Five strictly correlated electrons in a Gaussian dot with an exponential core

In the continuous plane, five electrons have a density ρ that is the sum of a part ∝ exp(−2r), holding 2, and a part ∝ exp(−r²/9), holding 3. Pairs at distance d repel with w = 1/d. V is the least mean repulsion of any plan, a joint distribution of the 5 positions with density ρ.

Bounds on V are rounded outwards (lower ones down, upper ones up), and percentages come from the printed numbers unless stated otherwise.

A first bound uses only ∫r²ρ = 2·1.5 + 3·9 = 30. As Σ_{i<j} d² = 5Σ|r_i|² − |Σr_i|², the mean d² of the 10 pairs is at most (1/2)·30 = 15, and since w is falling and convex in d², V is at least 10 times w at that d²: V ≥ 2.58.

Upper bounds. The mean number N(r) within r is 1, 2, … at r = 0.714, 1.31, 2.09, 3.18. Cut ρ into 2000 thin annuli of equal weight, deal them into 400 equally likely configurations, optimize each one's angles and rotate it at random. Placing electrons at N(r) = t, 1 + t, 2 + t, … for 0 < t < 1 gives V ≤ 3.7193, the zigzag t, 2 − t, 2 + t, 4 − t, 4 + t gives 3.6425, and annealing the deal gives 3.6353 (5 s).

Lower bounds. Suppose w ≥ g = u(r) + u(r′) + Σ_{l≤L} K_l(r, r′) cos lθ at all radii and mutual angles θ, where each kernel K_l is positive semidefinite. Summed over all pairs and self-pairs, its term is a sum of squared multipole moments, which average at least those of ρ (zero for l > 0). So V ≥ 4∫ρu + ½∬ρρK₀ − ½Σ∫ρK_l(r, r). A semidefinite program finds g in 18 radial splines, and interval arithmetic checks it everywhere, lowering it slightly where needed. Gaps to the best plan are relative to its repulsion:
L | unknowns | V ≥ | gap | time | g at r = r′ = 1.7
0 | 171 | 3.1328 | 14% | 5 s | 0.294
1 | 342 | 3.5860 | 1.4% | 6 s | 0.403 + 0.129 cos θ
2 | 513 | 3.6246 | 0.29% | 7 s | 0.443 + 0.179 cos θ + 0.030 cos 2θ
3 | 684 | 3.6247 | 0.29% | 7 s | 0.444 + 0.180 cos θ + 0.030 cos 2θ
4 | 855 | 3.6250 | 0.28% | 8 s | 0.444 + 0.181 cos θ + 0.031 cos 2θ
Terms of g under 0.0005 in size are left out.

So 3.6250 ≤ V ≤ 3.6353. What follows is uncertified. In the best plan, multipole fluctuations account for 8% of the unrounded gap (l = 0), 20% (l = 1), 11% (l = 2), 2% (l = 3) and 4% (l = 4). The rest is any other l, w − g on the plan's pairs, and discretization.

The bound's derivative approximates the Kantorovich potential v = δV/δρ; a trap −v would balance the repulsion. The last three columns are averages over the best plan, for an electron at r and for the count within r:
r | N(r) | ρ | v − v(4.9) | r² × outward force | distance to nearest neighbour | count's variance
0.25 | 0.20 | 0.88 | 1.87 | 0.02 | 1.4 | 0.16
0.49 | 0.59 | 0.58 | 1.75 | 0.14 | 1.4 | 0.24
0.75 | 1.07 | 0.38 | 1.58 | 0.38 | 1.3 | 0.06
1 | 1.50 | 0.27 | 1.41 | 0.71 | 1.5 | 0.25
1.3 | 1.98 | 0.18 | 1.20 | 1.13 | 1.5 | 0.30
1.7 | 2.53 | 0.12 | 0.955 | 1.63 | 1.8 | 0.25
2.1 | 3.01 | 0.084 | 0.750 | 2.05 | 2.0 | 0.13
2.5 | 3.42 | 0.062 | 0.581 | 2.41 | 2.4 | 0.24
3.1 | 3.94 | 0.039 | 0.379 | 2.84 | 2.9 | 0.29
3.8 | 4.39 | 0.022 | 0.200 | 3.20 | 3.4 | 0.25
4.9 | 4.79 | 0.0074 | 0 | 3.61 | 4.2 | 0.17

How closely the rounded series for g follow w at r = r′ = 1.7:
θ | w | L = 1 | L = 2 | L = 4
15° | 2.253 | 0.528 | 0.642 | 0.646
30° | 1.136 | 0.515 | 0.613 | 0.616
45° | 0.769 | 0.494 | 0.570 | 0.572
60° | 0.588 | 0.468 | 0.518 | 0.519
75° | 0.483 | 0.436 | 0.463 | 0.464
90° | 0.416 | 0.403 | 0.413 | 0.413
105° | 0.371 | 0.370 | 0.371 | 0.370
120° | 0.340 | 0.339 | 0.339 | 0.338
150° | 0.304 | 0.291 | 0.303 | 0.303
180° | 0.294 | 0.274 | 0.294 | 0.294

Each program's dual is a relaxed pair distribution. In any plan 5 + 2⟨Σ_{i<j} cos lθ⟩ is a mean square, but these distributions need to keep it nonnegative only for l ≤ L:
l | L = 1 | L = 2 | L = 4 | plan
1 | 0.6 | 0.4 | 0.4 | 0.5
2 | −8 | 1.8 | 1.8 | 1.3
3 | 14 | 4 | 4 | 4
4 | 8 | 11 | 11 | 11
5 | 0.5 | −2.5 | −1.3 | 1.9
6 | 6 | 8 | 8 | 7

Some of the plan's configurations, as radii and angles from the outermost, with their repulsion before rounding:
6.0 at 0°, 2.2 at 164°, 1.6 at 285°, 1.3 at 50°, 0.17 at 192°: repulsion 3.49
3.1 at 0°, 2.9 at 97°, 1.5 at 275°, 1.3 at 178°, 0.32 at 39°: repulsion 3.77
3.5 at 0°, 2.6 at 99°, 1.9 at 268°, 0.93 at 177°, 0.44 at 11°: repulsion 3.71
3.8 at 0°, 3.1 at 110°, 1.4 at 280°, 0.95 at 180°, 0.55 at 37°: repulsion 3.66
4.3 at 0°, 3.1 at 118°, 1.4 at 282°, 0.83 at 181°, 0.66 at 37°: repulsion 3.60